Density-matrix bounds for HOB as the B–O bond stretches, (8e, 8o)

The model geometry is linear, with these bond lengths in Å: B–O 1.28; O–H 0.95. From there B–O is set to r = 1.1, 1.28, 1.5, 1.9, 2.2, 2.6 and 3.2 Å, the pieces moving rigidly. At each point H is the Coulomb Hamiltonian of 8 electrons in the 8 natural orbitals of a ¹A₁ CASSCF/STO-3G solution, with 3 inner orbitals (3 a₁) kept full. This finite model is defined by its integrals in double precision, and its lower bounds say nothing about the continuum.

Orbitals at 1.28 Å (C2v labels; main atomic weights):
1 (a₁): σ(B–O, O–H); O 2p 66%, H 1s 28%
2 (b₁), 3 (b₂): π(B–O); O 2p 86%, B 2p 14%
4 (a₁): σ on B; B 2s 69%, B 2p 26%
5 (b₁), 6 (b₂): π*(B–O); B 2p 86%, O 2p 14%
7 (a₁): σ*(O–H); H 1s 62%, O 2p 17%
8 (a₁): σ*(B–O); B 2p 54%, B 2s 16%

E(r) is H's lowest singlet eigenvalue, in millihartree (mEh) from −98.701 hartree. The correlation energy will mean its depth below the restricted Hartree–Fock solution of H that is reached from Φ, the closed-shell determinant of these orbitals with most weight in that state. How do the lower bounds hold up along this path, and do MP2 or coupled cluster fall below them?

Energy bounds are rounded outwards (lower ones down, upper ones up), and MP2, CCSD and CCSD(T) energies towards E. The bounds' gaps, and the percentages that follow, come from the printed numbers.

⟨H⟩ is linear in the one- and two-electron density matrices (the moments), so its minimum under conditions that every state obeys is a lower bound, here certified in interval arithmetic. The minimizing moments are called the optimum. With annihilators a, occupations n = a†a and their total N, ⟨B†B⟩ ≥ 0 for any linear combination B of monomials aa (D), a†a† (Q) or a†a (G). For aaa (T1) or a†aa (T2), the three-electron terms cancel in ⟨B†B + BB†⟩ ≥ 0. The moments are spin-invariant, and obey the sum rules ⟨X(N − 8)⟩ = ⟨XS_z⟩ = 0 for X = 1 or a†a.

Full CI gives the trial state Ψ (¹A₁), which is numerically exact, so the gaps below are the lower bounds' own slack.
r | natural occupations | weight of Φ | correlation energy | E ≤
1.1 Å | 1.98 1.98 1.98 1.94 0.05 0.05 0.02 0.01 | 0.94 | 79.6 | −44.382
1.28 Å | 1.98 1.97 1.97 1.92 0.06 0.06 0.02 0.01 | 0.93 | 87.0 | −93.290
1.5 Å | 1.97 1.96 1.96 1.90 0.08 0.08 0.03 0.02 | 0.90 | 98.2 | −46.802
1.9 Å | 1.96 1.88 1.86 1.86 0.18 0.18 0.05 0.02 | 0.79 | 137 | 75.33
2.2 Å | 1.97 1.89 1.62 1.62 0.41 0.41 0.05 0.03 | 0.46 | 206 | 116.561
2.6 Å | 1.97 1.88 1.52 1.52 0.51 0.51 0.06 0.03 | 0.09 | 267 | 126.848
3.2 Å | 1.97 1.88 1.50 1.50 0.53 0.53 0.06 0.03 | < 0.01 | 307 | 129.334
At 2.6 Å and 3.2 Å, Φ's low weight depends on the choice of orbitals: Ψ's leading configuration has two open shells, and mixing those gives a closed-shell determinant with at least half that configuration's weight.

Lower bounds, with each gap as a share of the correlation energy:
r | DQ | DQG | DQG+T1 | DQG+T1+T2
1.1 Å | −747 (883%) | −57.48 (16%) | −50.17 (7.3%) | −44.864 (0.61%)
1.28 Å | −1242 (1320%) | −111.20 (21%) | −100.77 (8.6%) | −94.184 (1.0%)
1.5 Å | −1896 (1883%) | −72.3 (26%) | −57.27 (11%) | −48.303 (1.5%)
1.9 Å | −2520 (1894%) | 41.0 (25%) | 57.72 (13%) | 72.24 (2.3%)
2.2 Å | −2723 (1378%) | 91.3 (12%) | 102.02 (7.1%) | 114.56 (0.97%)
2.6 Å | −2981 (1164%) | 111.46 (5.8%) | 117.32 (3.6%) | 125.842 (0.38%)
3.2 Å | −3275 (1109%) | 116.87 (4.1%) | 121.15 (2.7%) | 128.623 (0.23%)
mean seconds | 0.07 | 0.1 | 0.3 | 2.1

Next is the DQG optimum, uncertified. An eigenvalue is the least value of a condition's mean square over B with coefficients of norm 1 (– if above −10⁻⁵). At 2.2 Å, 2.6 Å and 3.2 Å another singlet is so close that the optimum may resemble a mixture of states.
r | DQG gap | largest difference from Ψ's occupations | T1 eigenvalue | T2 eigenvalue | gap closed by T1
1.1 Å | 13.098 | 0.010 | −0.0089 | −0.014 | 56%
1.28 Å | 17.91 | 0.014 | −0.011 | −0.018 | 58%
1.5 Å | 25.498 | 0.023 | −0.016 | −0.025 | 59%
1.9 Å | 34.33 | 0.046 | −0.028 | −0.044 | 49%
2.2 Å | 25.261 | 0.061 | −0.029 | −0.042 | 42%
2.6 Å | 15.388 | 0.058 | −0.031 | −0.042 | 38%
3.2 Å | 12.464 | 0.058 | −0.030 | −0.042 | 34%

At 1.28 Å, Ψ has the leading weights |22220000⟩ 0.926, |22202000⟩ 0.017, |22200200⟩ 0.017 (digits are occupations of that point's natural orbitals, in order). The DQG optimum violates T1, for example on orbitals 4 [σ on B] and 5, 6 [π*(B–O)]. For B = a₆↑a₅↑a₄↓ (braces are anticommutators), {B†, B} = n₄↓n₅↑n₆↑ + (1−n₄↓)(1−n₅↑)(1−n₆↑) = 1 − n₄↓ − n₅↑ − n₆↑ + n₄↓n₅↑ + n₄↓n₆↑ + n₅↑n₆↑ has the mean 0.006 in Ψ, but −0.002 in that optimum. Alone, this inequality gives E ≥ −111.10, closing 0.6% of the gap.

That optimum also violates T2, for example on orbitals 2 [π(B–O)], 4 [σ on B] and 5 [π*(B–O)]. Take B₁ = a†₅↓a₄↑a₂↑ and B₂ = a†₄↓a₅↑a₂↑.
rounded mean of | Ψ | DQG
{B₁†, B₁} = n₂↑n₄↑(1−n₅↓) + (1−n₂↑)(1−n₄↑)n₅↓ = n₅↓ + n₂↑n₄↑ − n₂↑n₅↓ − n₄↑n₅↓ | 0.941 | 0.944
{B₂†, B₂} = n₂↑(1−n₄↓)n₅↑ + (1−n₂↑)n₄↓(1−n₅↑) | 0.018 | 0.016
{B₁†, B₂} = −[n₂↑ + (1−n₂↑)]a†₄↑a†₄↓a₅↓a₅↑ = −a†₄↑a†₄↓a₅↓a₅↑ | 0.128 | 0.136
In the last column the cross term's size exceeds the Cauchy–Schwarz limit √(0.944×0.016) = 0.123. For B = B₁ − 6B₂, ⟨B†B + BB†⟩ = 0.944 + 36×0.016 − 12×0.136 = −0.112, against 0.053 in Ψ. Alone, this 2×2 block gives E ≥ −111.16, closing 0.2% of the gap.

At 1.9 Å, where the DQG gap is largest in mEh, Ψ has the leading weights |22220000⟩ 0.792, |22111100⟩ 0.052, |20222000⟩ 0.016. The DQG optimum violates T2, for example on orbitals 2 [σ on B], 3 [π(B–O)], 5 [π*(B–O)] and 7 [σ on B]. Take B₁ = a†₇↓a₅↑a₂↑ and B₂ = a†₂↓a₃↑a₂↑.
rounded mean of | Ψ | DQG
{B₁†, B₁} = n₂↑n₅↑(1−n₇↓) + (1−n₂↑)(1−n₅↑)n₇↓ = n₇↓ + n₂↑n₅↑ − n₂↑n₇↓ − n₅↑n₇↓ | 0.073 | 0.072
{B₂†, B₂} = n₂↑(1−n₂↓)n₃↑ + (1−n₂↑)n₂↓(1−n₃↑) | 0.008 | −0.001
{B₁†, B₂} = [n₂↑ + (1−n₂↑)]a†₂↓a†₅↑a₇↓a₃↑ = a†₂↓a†₅↑a₇↓a₃↑ | 0.017 | 0.022
The last column's −0.001 for B₂ is already impossible, and the cross term makes it worse. For B = B₁ − 2B₂, ⟨B†B + BB†⟩ = 0.072 − 4×0.001 − 4×0.022 = −0.020, against 0.037 in Ψ. Alone, this 2×2 block gives E ≥ 41.3, closing 0.9% of the gap.

That optimum also violates T1, for example on orbitals 1 [σ(B–O, O–H)], 3 [π(B–O)] and 8 [σ*(O–H)]. For B = a₈↓a₃↑a₁↑, {B†, B} = n₁↑n₃↑n₈↓ + (1−n₁↑)(1−n₃↑)(1−n₈↓) = 1 − n₁↑ − n₃↑ − n₈↓ + n₁↑n₃↑ + n₁↑n₈↓ + n₃↑n₈↓ has the mean 0.005 in Ψ, but −0.006 in that optimum. Alone, this inequality gains next to nothing.

At 3.2 Å, Ψ has the leading weights |22121000⟩ 0.460, |22210100⟩ 0.460, |20212100⟩ 0.015. The DQG optimum violates T2, for example on orbitals 2 [B 2sσ] and 3 [O 2pπ]. For B = a†₂↓a₃↑a₂↑, {B†, B} = n₂↑(1−n₂↓)n₃↑ + (1−n₂↑)n₂↓(1−n₃↑) = n₂↓ − n₂↑n₂↓ + n₂↑n₃↑ − n₂↓n₃↑ has the rounded mean 0.000 in Ψ, but −0.015 in that optimum. Alone, this inequality, the better of two tried, gives E ≥ 117.25, closing 3.0% of the gap.

MP2, CCSD (iterated from the CISD amplitudes) and CCSD(T) are floating-point values for the same H, on the restricted Hartree–Fock solution that Φ relaxes to. A value below a lower bound is marked with the first rung that shows it. A ? means that the printed bounds do not decide. Unmarked values lie above E.
r | HOMO–LUMO gap (hartree) | MP2 | CCSD | CCSD(T)
1.1 Å | 0.67 | −23.7 | −41.1 | −44.05
1.28 Å | 0.63 | −68.7 | −88.1 | −92.94
1.5 Å | 0.60 | −16.3 | −37.3 | −46.30
1.9 Å | 0.45 | 129.9 | 108.0 | 76.40
2.2 Å | 0.30 | 209.0 | 143.2 | −26.1 < DQG
2.6 Å | 0.22 | 230.8 | 129.3 | 99.0 < DQG
3.2 Å | 0.17 | 204.5 | 129.323 ? | 112.3 < DQG
CCSD(T) is below this H's exact energy at 2.2 Å, 2.6 Å and 3.2 Å, at 2.2 Å by at least 114.56 − (−26.1) = 140.66 mEh (68% of the correlation energy).

One point's lower bound and another's upper bound enclose E(3.2 Å) − E(1.28 Å), which the trial energies put at 222.624.
conditions | at least | at most | width over that
DQG | 116.87 − (−93.290) = 210.16 | 129.334 − (−111.20) = 240.534 | 14%
DQG+T1 | 121.15 − (−93.290) = 214.44 | 129.334 − (−100.77) = 230.104 | 7.0%
DQG+T1+T2 | 128.623 − (−93.290) = 221.913 | 129.334 − (−94.184) = 223.518 | 0.72%
DQG proves that 1.28 Å is the lowest of these points in this orbital space, whereas DQ cannot rule out 1.1 Å, 1.5 Å, 1.9 Å, 2.2 Å, 2.6 Å or 3.2 Å.